Sharing out the kinetic energy in He₄H⁸⁺ as an evenly spaced chain

Nuclei 1–5, of charges 2, 2, 1, 2, 2, are fixed on the z axis at 0, 0.5, 1, 1.5 and 2. An electron in ℝ³, at distances r₁, …, r₅ from them, has H = −½Δ − 2/r₁ − 2/r₂ − 1/r₃ − 2/r₄ − 2/r₅ in atomic units. How well do fragments of fewer than 5 nuclei bound its ground energy E from below?

Bounds are rounded outwards (lower ones down, upper ones up). Gaps, and the percentages of them closed, come from the printed bounds.

The point group D∞h makes the sites within {1,5} and {2,4} equivalent. The distances are
site | to 1 | to 2 | to 3 | to 4 | to 5
1 | 0 | 0.5 | 1 | 1.5 | 2
2 | 0.5 | 0 | 0.5 | 1 | 1.5
3 | 1 | 0.5 | 0 | 0.5 | 1

If H is an average of Hamiltonians with charges on fewer sites, E is at least the average of their ground energies, since H's ground state is a trial state for each of these fragments. If each fragment's weight is shared among its images under D∞h, it's enough to match the total charges 4 on {1,5}, 4 on {2,4} and 1 on {3}. Single atoms do best with charge 9 each and the weights 4/9, 4/9 and 1/9, which gives E ≥ −40.5. For more sites, a search with linear programs picks weights, and charges in steps of 0.5. Pairs are certified in spheroidal coordinates, larger fragments by Birman–Schwinger.

With nearest-neighbour pairs:
−½Δ − 5/r₁ − 4/r₂ (sites 0.5 apart) ≥ −21.56, weight 4/5
−½Δ − 4/r₂ − 5/r₃ (sites 0.5 apart) ≥ −21.56, weight 1/5
The charges add up: (4/5)(5) = 4 on {1,5}; (4/5)(4) + (1/5)(4) = 4 on {2,4}; (1/5)(5) = 1 on {3}. So E ≥ −(4/5)(21.56) − (1/5)(21.56) ≥ −21.56.

With all pairs:
−½Δ − 4.5/r₁ − 4.5/r₃ (sites 1 apart) ≥ −15.32, weight 2/9
−½Δ − 4.5/r₁ − 4.5/r₄ (sites 1.5 apart) ≥ −13.27, weight 2/3
−½Δ − 4.5/r₂ − 4.5/r₄ (sites 1 apart) ≥ −15.32, weight 1/9
The charges add up: (2/9)(4.5) + (2/3)(4.5) = 4 on {1,5}; (2/3)(4.5) + (1/9)(9) = 4 on {2,4}; (2/9)(4.5) = 1 on {3}. So E ≥ −(2/9)(15.32) − (2/3)(13.27) − (1/9)(15.32) ≥ −13.96.

With triples:
−½Δ − 2/r₁ − 2.5/r₂ − 3.5/r₄ (sites 0.5, 1.5, 1 apart) ≥ −10.69, weight 2/9
−½Δ − 2.5/r₁ − 2/r₂ − 3.5/r₄ ≥ −10.41, weight 2/9
−½Δ − 3/r₁ − 2.5/r₂ − 4/r₄ ≥ −13.36, weight 2/9
−½Δ − 3.5/r₁ − 3/r₃ − 3.5/r₅ (sites 1, 2, 1 apart) ≥ −12.07, weight 1/3
The charges add up: (2/9)(2) + (2/9)(2.5) + (2/9)(3) + (1/3)(7) = 4 on {1,5}; (2/9)(6) + (2/9)(5.5) + (2/9)(6.5) = 4 on {2,4}; (1/3)(3) = 1 on {3}. So E ≥ −(2/9)(10.69) − (2/9)(10.41) − (2/9)(13.36) − (1/3)(12.07) ≥ −11.69.

With quadruples:
−½Δ − 2.5/r₁ − 2/r₂ − 1.5/r₃ − 3/r₄ (sites 0.5, 1, 1.5, 0.5, 1, 0.5 apart) ≥ −12.57, weight 13/47
−½Δ − 2.5/r₁ − 1.5/r₂ − 2.5/r₃ − 3.5/r₅ (sites 0.5, 1, 2, 0.5, 1.5, 1 apart) ≥ −12.36, weight 11/47
−½Δ − 1.5/r₁ − 2.5/r₂ − 2/r₄ − 2/r₅ (sites 0.5, 1.5, 2, 1, 1.5, 0.5 apart) ≥ −9.43, weight 17/47
−½Δ − 2.5/r₁ − 2.5/r₂ − 2.5/r₄ − 2.5/r₅ ≥ −12.40, weight 6/47
The charges add up: (13/47)(2.5) + (11/47)(6) + (17/47)(3.5) + (6/47)(5) = 4 on {1,5}; (13/47)(5) + (11/47)(1.5) + (17/47)(4.5) + (6/47)(5) = 4 on {2,4}; (13/47)(1.5) + (11/47)(2.5) = 1 on {3}. So E ≥ −(13/47)(12.57) − (11/47)(12.36) − (17/47)(9.43) − (6/47)(12.40) ≥ −11.37.

All 5 nuclei together, with 20 Sturmian shells each, give −11.0056 ≤ E ≤ −11.0005 in 0.6 s. Gaps are measured from −11.0005.
fragments | site sets tried | lower | gap/(−E) | previous gap closed | added time
atoms | 3 | −40.5 | 268% | – | –
nearest-neighbour pairs | 2 | −21.56 | 96% | 64% | 0.4 s
all pairs | 6 | −13.96 | 27% | 72% | 0.2 s
triples | 6 | −11.69 | 6.3% | 77% | 4.1 s
quadruples | 3 | −11.37 | 3.4% | 46% | 11 s

By weight, the chosen pairs are 1.33 apart, against 1.00 over all 10 pairs. Searching again without one pair and its equivalents takes −13.96 to −14.84 for {1,3}, −14.37 for {2,4} and −14.35 for {1,4}. The pair bound lets each fragment choose its own state, with these uncertified moments:
state | ⟨−½Δ⟩ | ⟨1/r⟩ at 1,5 | ⟨1/r⟩ at 2,4 | ⟨1/r⟩ at 3
{1,3}, charges 4.5, 4.5 | 8.84 | 2.68 | – | 2.68
{1,4}, charges 4.5, 4.5 | 9.55 | 2.53 | 2.53 | –
{2,4}, charges 4.5, 4.5 | 8.84 | – | 2.68 | –
all 5 | 3.7 | 1.24 | 1.93 | 2.08
On average they pay 9.31 of kinetic energy for 23.3 of attraction, where the real state pays 3.7 for 14.7.